How many s, p, d, f and g electrons does U⁶⁺ have?

The uranium ion U⁶⁺ has 86 electrons and a fixed nucleus, with H = Σᵢ(−½∇ᵢ² − 92/rᵢ) + W (continuum, nonrelativistic, atomic units), where W sums 1/rᵢⱼ over 3655 pairs. Let n count the electrons with orbital angular momentum l. Bound ⟨n⟩ in an exact ground state, of energy E.

Bounds are rounded outwards (lower ones down, upper ones up). The gap and percentages come from the printed numbers.

The Hartree–Fock determinant [Xe] 4f¹⁴ 5d¹⁰ 6s² 6p⁶ ¹S gives E ≤ −25657. So for any number t, a lower bound L on H + tn gives, in the ground state, t⟨n⟩ ≥ L − E ≥ L + 25657. Smearing the 86 electrons to Gaussians of width s lowers their repulsion, and their difference from a screening charge (charges q shaped like exp(−r²/a²)) has a positive Coulomb energy. Dropping that square gives Onsager's inequality W ≥ Σᵢu(rᵢ) − D, with u(r) = maxₛ[Σq erf(r/√(a² + s²))/r − 1/(√(2π)s)] and D = ΣΣqq′/√(π(a² + a′²)). That leaves independent electrons, whose lowest levels we add up. At t = 0, (q, a) = (3.8, 0.023), (15, 0.085), (36.9, 0.26), (29.2, 0.8) gives D ≤ 9656.86 (the unrounded sum of self-energies near 250, 1056, 2089, 425 and cross terms near 730, 606, 156, 2283, 614, 1445). At a few radii, with one term for each Gaussian and the smeared electron's self-energy last, adding the terms as rounded:

r | best s | u(r) | screened charge 92 − ru
0.01 | 0.012 | 157 + 196 + 160 + 41 − 33 = 521 | 86.8
0.03 | 0.017 | 109 + 188 + 159 + 41 − 23 = 474 | 77.8
0.1 | 0.035 | 38.0 + 131.4 + 151.3 + 40.9 − 11.4 = 350.2 | 57.0
0.3 | 0.084 | 12.7 + 50.0 + 108.2 + 39.1 − 4.7 = 205.3 | 30.4
1 | 0.30 | 3.80 + 15.00 + 36.89 + 26.34 − 1.33 = 80.70 | 11.3
3 | 1.2 | 1.27 + 5.00 + 12.29 + 9.70 − 0.33 = 27.93 | 8.2

Lower bounds on the filled levels of −½∇² − 92/r + u are 1s² −3725.67, 2s² −654.25, 2p⁶ −634.96, 3s² −169.16, 3p⁶ −159.29, 3d¹⁰ −140.43, 4s² −45.98, 4p⁶ −41.34, 4d¹⁰ −32.56, 4f¹⁴ −20.33, 5s² −12.82, 5p⁶ −10.96, 5d¹⁰ −7.64, 6s² −4.36, 6p⁶ −3.77, so E ≥ −16417.32 − 9656.86 ≥ −26075. That gap, 418 or 1.6% of the upper bound's size, gets divided by t, so t can't be small, while a large t distorts the atom.

The term tn shifts every level of one l by t, so t > 0 bounds the count from below and t < 0 from above. Each time the screening is refitted and the levels are refilled. An l that the determinant leaves empty is only lowered. The table has the best t tried from a round series, and, if that gives information, a smaller and a larger one.

l | t | L | count
s | 100 | −25370 | ≥ 2.8
s | 200 | −24832 | ≥ 4.1
s | 500 | −23632 | ≥ 4.0
s | −20 | −26493 | ≤ 41.8
s | −50 | −27528 | ≤ 37.5
s | −100 | −29898 | ≤ 42.5
p | 70 | −24948 | ≥ 10.1
p | 150 | −23988 | ≥ 11.1
p | 300 | −22965 | ≥ 8.9
p | −20 | −26823 | ≤ 58.3
p | −50 | −28267 | ≤ 52.2
p | −100 | −31390 | ≤ 57.4
d | 70 | −24987 | ≥ 9.5
d | 150 | −24187 | ≥ 9.8
d | 300 | −24012 | ≥ 5.4
d | −20 | −26891 | ≤ 61.7
d | −50 | −28480 | ≤ 56.5
d | −100 | −31687 | ≤ 60.3
f | 5000 | −25716 | ≥ −0.1 (no information)
f | −20 | −26734 | ≤ 53.9
f | −50 | −28019 | ≤ 47.3
f | −100 | −30820 | ≤ 51.7
g | −15 | −26260 | ≤ 40.2
g | −30 | −26660 | ≤ 33.5
g | −70 | −28325 | ≤ 38.2

With the p levels raised by 150, (q, a) = (3.3, 0.022), (13.4, 0.078), (32.6, 0.23), (35.4, 0.77) gives D ≤ 9262.34 and, per electron, the lower bounds 1s² −3736.81, 2s² −662.27, 2p⁶ −493.37, 3s² −175.86, 3d¹⁰ −147.40, 4s² −50.88, 4d¹⁰ −37.51, 4f¹⁴ −25.44, 3p⁶ −16.14, 5s² −14.69, 5d¹⁰ −9.20, 5f¹⁴ −4.85, 6s² −4.82, 6d⁴ −3.12, so H + tn ≥ −14725.36 − 9262.34 ≥ −23988. Compared with t = 0, the filling has 14 more in 5f and 4 more in 6d, with 6 fewer in 4p, 6 fewer in 5p and 6 fewer in 6p. Hence the p count is ≥ (−23988 + 25657)/150 ≥ 11.1.

With the d levels raised by 150, (q, a) = (4.1, 0.024), (14.8, 0.089), (29.3, 0.24), (35.6, 0.81) gives D ≤ 8854.92 and, per electron, the lower bounds 1s² −3743.12, 2s² −670.32, 2p⁶ −651.28, 3s² −182.82, 3p⁶ −173.11, 4s² −56.07, 4p⁶ −51.48, 4f¹⁴ −31.03, 5s² −17.59, 5p⁶ −15.57, 5f¹⁴ −7.24, 6s² −5.98, 6p⁶ −5.24, 3d¹⁰ −4.70, 7s² −3.00, 5g⁴ −2.75, so H + tn ≥ −15331.66 − 8854.92 ≥ −24187. Compared with t = 0, the filling has 14 more in 5f, 4 more in 5g and 2 more in 7s, with 10 fewer in 4d and 10 fewer in 5d. Hence the d count is ≥ (−24187 + 25657)/150 ≥ 9.8.

With the g levels lowered by 30, (q, a) = (4.4, 0.025), (17.8, 0.096), (38.3, 0.31), (24.1, 1.3) gives D ≤ 8807.00 and, per electron, the lower bounds 1s² −3741.32, 2s² −669.20, 2p⁶ −649.87, 3s² −182.96, 3p⁶ −173.16, 3d¹⁰ −154.58, 4s² −56.52, 4p⁶ −51.92, 4d¹⁰ −43.31, 5g¹⁸ −34.75, 6g¹⁸ −31.77, 4f⁴ −31.55, so H + tn ≥ −17852.16 − 8807.00 ≥ −26660. Compared with t = 0, the filling has 18 more in 5g and 18 more in 6g, with 10 fewer in 4f, 2 fewer in 5s, 6 fewer in 5p, 10 fewer in 5d, 2 fewer in 6s and 6 fewer in 6p. Hence the g count is ≤ (−26660 + 25657)/(−30) ≤ 33.5.

Taking the best rows, and that each count lies between 0 and 86:

l | determinant | certified
s | 2 + 2 + 2 + 2 + 2 + 2 | 4.1 to 37.5
p | 6 + 6 + 6 + 6 + 6 | 11.1 to 52.2
d | 10 + 10 + 10 | 9.8 to 56.5
f | 14 | 0.0 to 47.3
g | 0 | 0.0 to 33.5

The lower bounds account for 25.0 of the 86 electrons, or 29%. The table shows a positive mean count for s, p and d, and leaves that open for f and g.